From DG towards DQG, one inequality at a time: the azidyl radical (N₃) with N1–N2–N3 at 105°, (7e, 6o)

The model geometry is linear, with these bond lengths in Å: N1–N2, N2–N3 1.17. From there the angle N1–N2–N3 is set to 105°. H is the Coulomb Hamiltonian of 7 electrons in the 6 natural orbitals of a ²B₂ CASSCF/cc-pVDZ solution, with 7 inner orbitals (4 a₁, 3 b₂) kept full. This finite model is defined by its integrals in double precision, and its lower bounds say nothing about the continuum.

Orbitals (C2v labels; main atomic weights):
1 (b₁): π(N–N); N2 2p 57%, N1/N3 2p 42%
2 (a₁): in-plane π(N–N); N2 2p 53%, N1/N3 2p 31%
3 (a₂): nonbonding π; N1/N3 2p 99%
4 (b₂): nonbonding; N1/N3 2p 97%
5 (b₁): π*(N–N); N1/N3 2p 57%, N2 2p 42%
6 (a₁): in-plane π*(N–N); N1/N3 2p 70%, N2 2p 26%

The determinant Φ with occupations |222100⟩ and unpaired spins up lies at −163.0478 hartree. E is H's lowest doublet eigenvalue, in millihartree (mEh) from there, and −E will be called the correlation energy. Starting from the DG lower bound, how much does each short violated inequality of type Q buy?

Energy bounds are rounded outwards (lower ones down, upper ones up). The gaps and percentages that follow come from the printed numbers.

⟨H⟩ is linear in the one- and two-electron density matrices (the moments), so its minimum under conditions that every state obeys is a lower bound, here certified in interval arithmetic. The minimizing moments are called the optimum. With annihilators a, occupations n = a†a and their total N, ⟨B†B⟩ ≥ 0 for any linear combination B of monomials aa (D), a†a† (Q) or a†a (G). With S_z = S = 1/2, the sum rules are ⟨X(N↑ − 4)⟩ = ⟨X(N↓ − 3)⟩ = ⟨XS₊⟩ = 0 for X = 1 or a†a.

Full CI (51 ²B₂ functions) gives a state Ψ with the leading weights |222100⟩ 0.845, |221011⟩ 0.049, |220120⟩ 0.024, |212101⟩ 0.024, |202102⟩ 0.014, |112111⟩ 0.011 and occupations 1.966, 1.921, 1.867, 0.950, 0.155, 0.141. Another doublet lies only about 18 mEh higher, so an optimum may resemble a mixture of states more than Ψ. Ψ proves E ≤ −136.2 and is numerically exact, so a lower bound's gap to that is its own slack. DG gives E ≥ −191.2, a gap of 40% of the correlation energy, and DQG gives E ≥ −167.1 (23%, in 0.09 s). Each step below finds a few monomials that expose a violation in the last optimum, imposes the condition on all their combinations (a small block of its matrix), and minimizes again. Progress is given as a share of the way from DG to DQG. Moments are uncertified, and those of the DG optimum include the occupations 1.932, 1.903, 1.622, 0.910, 0.186, 0.447.

Step 1. The optimum violates Q on orbitals 2 [in-plane π(N–N)] and 6 [in-plane π*(N–N)]. For B = a†₂↓a†₆↑, B†B = (1−n₂↓)(1−n₆↑) = 1 − n₂↓ − n₆↑ + n₂↓n₆↑ has the mean 0.013 in Ψ, but −0.023 in that optimum. Then E ≥ −190.6, up by 0.6, and 2.5% of the way.

Step 2. The optimum violates Q on orbitals 2 [in-plane π(N–N)] and 6 [in-plane π*(N–N)]. Take B₁ = a†₆↑a†₆↓ and B₂ = a†₂↑a†₂↓.
rounded mean of | Ψ | after step 1
B₁†B₁ = (1−n₆↑)(1−n₆↓) = 1 − n₆↑ − n₆↓ + n₆↑n₆↓ | 0.880 | 0.673
B₂†B₂ = (1−n₂↑)(1−n₂↓) = 1 − n₂↑ − n₂↓ + n₂↑n₂↓ | 0.016 | 0.013
B₁†B₂ = a₆↓a₆↑a†₂↑a†₂↓ = a†₂↑a†₂↓a₆↓a₆↑ | −0.116 | −0.171
In the last column the cross term's size exceeds the Cauchy–Schwarz limit √(0.673×0.013) = 0.094. For B = B₁ + 3B₂, ⟨B†B⟩ = 0.673 + 9×0.013 − 6×0.171 = −0.236, against 0.328 in Ψ. Then E ≥ −188.5, up by 2.1, and 11% of the way.

Step 3. The optimum violates Q on orbitals 2 [in-plane π(N–N)] and 6 [in-plane π*(N–N)]. For B = a†₂↑a†₆↑, B†B = (1−n₂↑)(1−n₆↑) = 1 − n₂↑ − n₆↑ + n₂↑n₆↑ has the mean 0.001 in Ψ, but −0.022 in that optimum. Then E ≥ −187.5, up by 1.0, and 15% of the way.

Step 4. The optimum violates Q on orbitals 1 [π(N–N)] and 6 [in-plane π*(N–N)]. For B = a†₁↓a†₆↑, B†B = (1−n₁↓)(1−n₆↑) = 1 − n₁↓ − n₆↑ + n₁↓n₆↑ has the mean 0.009 in Ψ, but −0.016 in that optimum. Then E ≥ −187.4, up by 0.1, and 16% of the way.

Step 5. The optimum violates Q on orbitals 1 [π(N–N)] and 5 [π*(N–N)]. For B = a†₁↑a†₅↑, B†B = (1−n₁↑)(1−n₅↑) = 1 − n₁↑ − n₅↑ + n₁↑n₅↑ has the mean 0.001 in Ψ, but −0.015 in that optimum. Then E ≥ −186.0, up by 1.4, and 22% of the way.

Step 6. The optimum violates Q on orbitals 2 [in-plane π(N–N)] and 6 [in-plane π*(N–N)]. Take B₁ = a†₆↑a†₆↓, B₂ = a†₂↑a†₂↓ and B₃ = a†₂↓a†₆↑.
rounded mean of | Ψ | after step 5
B₁†B₁ = (1−n₆↑)(1−n₆↓) = 1 − n₆↑ − n₆↓ + n₆↑n₆↓ | 0.880 | 0.634
B₂†B₂ = (1−n₂↑)(1−n₂↓) = 1 − n₂↑ − n₂↓ + n₂↑n₂↓ | 0.016 | 0.025
B₃†B₃ = (1−n₂↓)(1−n₆↑) = 1 − n₂↓ − n₆↑ + n₂↓n₆↑ | 0.013 | 0.000
B₁†B₂ = a₆↓a₆↑a†₂↑a†₂↓ = a†₂↑a†₂↓a₆↓a₆↑ | −0.116 | −0.126
B₁†B₃ = (1 − n₆↑)a†₂↓a₆↓ | 0.060 | 0.063
B₂†B₃ = (1 − n₂↓)a†₆↑a₂↑ | −0.007 | 0.011
For B = B₁ + 3B₂ − 3B₃, the last column gives ⟨B†B⟩ = 0.634 + 9×0.025 + 9×0.000 − 6×0.126 − 6×0.063 − 18×0.011 = −0.473, against 0.211 in Ψ. Then E ≥ −182.9, up by 3.1, and 34% of the way.

Step 7. The optimum violates Q on orbitals 1 [π(N–N)], 2 [in-plane π(N–N)], 5 [π*(N–N)] and 6 [in-plane π*(N–N)]. Take B₁ = a†₂↑a†₅↑ and B₂ = a†₁↑a†₆↑.
rounded mean of | Ψ | after step 6
B₁†B₁ = (1−n₂↑)(1−n₅↑) = 1 − n₂↑ − n₅↑ + n₂↑n₅↑ | 0.022 | 0.019
B₂†B₂ = (1−n₁↑)(1−n₆↑) = 1 − n₁↑ − n₆↑ + n₁↑n₆↑ | 0.009 | −0.001
B₁†B₂ = a₅↑a₂↑a†₁↑a†₆↑ = a†₁↑a†₆↑a₅↑a₂↑ | −0.012 | −0.023
The last column's −0.001 for B₂ is already impossible, and the cross term makes it worse. For B = B₁ + B₂, ⟨B†B⟩ = 0.019 − 0.001 − 2×0.023 = −0.028, against 0.007 in Ψ. Then E ≥ −182.6, up by 0.3, and 36% of the way.

Step 8. The optimum violates Q on orbitals 1 [π(N–N)], 3 [nonbonding π] and 5 [π*(N–N)]. Take B₁ = a†₅↑a†₅↓, B₂ = a†₃↑a†₃↓ and B₃ = a†₁↑a†₁↓.
rounded mean of | Ψ | after step 7
B₁†B₁ = (1−n₅↑)(1−n₅↓) = 1 − n₅↑ − n₅↓ + n₅↑n₅↓ | 0.889 | 0.882
B₂†B₂ = (1−n₃↑)(1−n₃↓) = 1 − n₃↑ − n₃↓ + n₃↑n₃↓ | 0.035 | 0.031
B₃†B₃ = (1−n₁↑)(1−n₁↓) = 1 − n₁↑ − n₁↓ + n₁↑n₁↓ | 0.006 | 0.010
B₁†B₂ = a₅↓a₅↑a†₃↑a†₃↓ = a†₃↑a†₃↓a₅↓a₅↑ | −0.156 | −0.168
B₁†B₃ = a₅↓a₅↑a†₁↑a†₁↓ = a†₁↑a†₁↓a₅↓a₅↑ | −0.070 | −0.135
B₂†B₃ = a₃↓a₃↑a†₁↑a†₁↓ = a†₁↑a†₁↓a₃↓a₃↑ | 0.012 | −0.007
For B = B₁ + 2B₂ + 2B₃, the last column gives ⟨B†B⟩ = 0.882 + 4×0.031 + 4×0.010 − 4×0.168 − 4×0.135 − 8×0.007 = −0.222, against 0.245 in Ψ. Then E ≥ −181.5, up by 1.1, and 40% of the way.

Step 9. The optimum violates Q on orbitals 1 [π(N–N)], 2 [in-plane π(N–N)], 5 [π*(N–N)] and 6 [in-plane π*(N–N)]. Take B₁ = a†₁↑a†₆↓ and B₂ = a†₂↓a†₅↑.
rounded mean of | Ψ | after step 8
B₁†B₁ = (1−n₁↑)(1−n₆↓) = 1 − n₁↑ − n₆↓ + n₁↑n₆↓ | 0.012 | 0.024
B₂†B₂ = (1−n₂↓)(1−n₅↑) = 1 − n₂↓ − n₅↑ + n₂↓n₅↑ | 0.037 | 0.005
B₁†B₂ = a₆↓a₁↑a†₂↓a†₅↑ = a†₂↓a†₅↑a₆↓a₁↑ | −0.008 | −0.023
In the last column the cross term's size exceeds the Cauchy–Schwarz limit √(0.024×0.005) = 0.011. For B = B₁ + B₂, ⟨B†B⟩ = 0.024 + 0.005 − 2×0.023 = −0.017, against 0.033 in Ψ. Then E ≥ −181.4, up by 0.1, and 41% of the way.

Step 10. The optimum violates Q on orbitals 1 [π(N–N)], 2 [in-plane π(N–N)], 5 [π*(N–N)] and 6 [in-plane π*(N–N)]. Take B₁ = a†₂↑a†₆↑ and B₂ = a†₁↑a†₅↑.
rounded mean of | Ψ | after step 9
B₁†B₁ = (1−n₂↑)(1−n₆↑) = 1 − n₂↑ − n₆↑ + n₂↑n₆↑ | 0.001 | 0.000
B₂†B₂ = (1−n₁↑)(1−n₅↑) = 1 − n₁↑ − n₅↑ + n₁↑n₅↑ | 0.001 | 0.000
B₁†B₂ = a₆↑a₂↑a†₁↑a†₅↑ = a†₁↑a†₅↑a₆↑a₂↑ | −0.001 | −0.011
In the last column B₁ has a mean square of about zero, which by Cauchy–Schwarz leaves no room for such a cross term. For B = B₁ + B₂, ⟨B†B⟩ = 0.000 + 0.000 − 2×0.011 = −0.022, against 0.000 in Ψ. Then E ≥ −180.8, up by 0.6, and 43% of the way.

Some later steps, taken in the same way:
step | type | the block's lowest eigenvalue | E ≥ | of the way | gap over −E
15 | Q | −0.0087 | −179.5 | 49% | 32%
20 | Q | −0.016 | −178.7 | 52% | 31%
30 | Q | −0.0099 | −176.8 | 60% | 30%
40 | Q | −0.0034 | −176.0 | 63% | 29%

At step 10, withdrawing the block of step 1, 2, 3, 4, 5, 6, 7, 8, 9 or 10 would cost under 0.1, under 0.1, under 0.1, 0.2, under 0.1, 3.4, 0.9, 0.9, 0.1 or 0.6 mEh. After step 40, the whole matrix still has an eigenvalue of −0.030 in Q.